Making a bootstrap see the offset charge of a Cooper-pair box with Josephson energy −3 cos φ − 3 cos 2φ + 2 cos 4φ

An island has H = 4(n − g)² + V in units of e²/2C, with V = −3 cos φ − 3 cos 2φ + 2 cos 4φ and offset charge g = 0.25. The phase has period 2π, and n = −i d/dφ counts Cooper pairs, with no cut-off. Bound the ground energy E₀.

Bounds, including those on ε and the shift, are rounded outwards (lower ones down, upper ones up). Gaps and percentages come from the printed numbers.

The charging energy is 4n² − 2n + 0.25. With u = exp(iφ), n − g has the same commutators as n, so squares alone can't prove more than the ground energy at g = 0. But charges are integers, which makes P = n(n − 1) nonnegative.

The bound that ignores the offset is min ε, where ε is the local energy of any exp F at g = 0. Take
  F = 0.74 cos φ + 0.05 cos 2φ − 0.03 cos 4φ
  ∂F = −0.74 sin φ − 0.1 sin 2φ + 0.12 sin 4φ
  ε = −1.144 − 0.336 cos φ − 1.0568 cos 2φ + 0.6512 cos 3φ + 0.1 cos 4φ − 0.3552 cos 5φ − 0.048 cos 6φ + 0.0288 cos 8φ
A sum of squares proves ε ≥ −2.17, so E₀ ≥ −2.17. On the charge states −1, 0, 1, 2,
  H = [6.25, −1.5, −1.5, 0; −1.5, 0.25, −1.5, −1.5; −1.5, −1.5, 2.25, −1.5; 0, −1.5, −1.5, 12.25],
and the vector (0.32, 1, 0.61, 0.18) gives E₀ ≤ −1.40.

Level L imposes ⟨O†O⟩ ≥ 0 on products of up to L of V's exponentials, or up to L − 1 and one charge, and ⟨O†PO⟩ ≥ 0 on products of up to L − 1. The duals are checked exactly. The gap is the distance to the best upper bound, relative to the shift E₀(g) − E₀(0) ≈ 0.0571.

L | free moments | lower bound without P | with P | gap | seconds
1 | 12 | −1.926 | −1.926 | 6.8 | 0.01
2 | 35 | −1.5958 | −1.5422 | 0.065 | 0.04
3 | 59 | −1.5955744 | −1.5385210 | 7.8×10⁻⁵ | 0.2
4 | 83 | −1.595574223 | −1.538516566 | 3.5×10⁻⁸ | 0.6

A trial state with |n| ≤ 30 gives E₀ ≤ −1.538516564. At g = 0, the last bound without P and a similar trial state put E₀(0) in [−1.595574223, −1.595574222], so the shift lies in [0.057057656, 0.057057659]. At level 2 the heaviest term with P is about 1.2 O†PO, with O ≈ 1 − 0.3u − 0.3u⁻¹, rounded to tenths and without any smaller terms.

kept at level 3 (selected cases) | lower bound | part of the full gain
no P | −1.59558 | 0%
only ⟨P⟩ ≥ 0 | −1.59558 | 0%
⟨O†PO⟩ with up to one exponential | −1.54213 | 93.7%
everything | −1.53853 | 100%

The last optimum without P has ⟨n⟩ = g and ⟨n(n − 1)⟩ = 0.14, so ⟨P⟩ ≥ 0 by itself doesn't exclude it.

As the offset varies:

g | E₀, from level 3 and a trial state
0.1 | [−1.5850023, −1.5850011]
0.2 | [−1.5566126, −1.5566095]
0.3 | [−1.5199834, −1.5199770]
0.4 | [−1.488975, −1.488963]
0.5 | [−1.476773, −1.476762]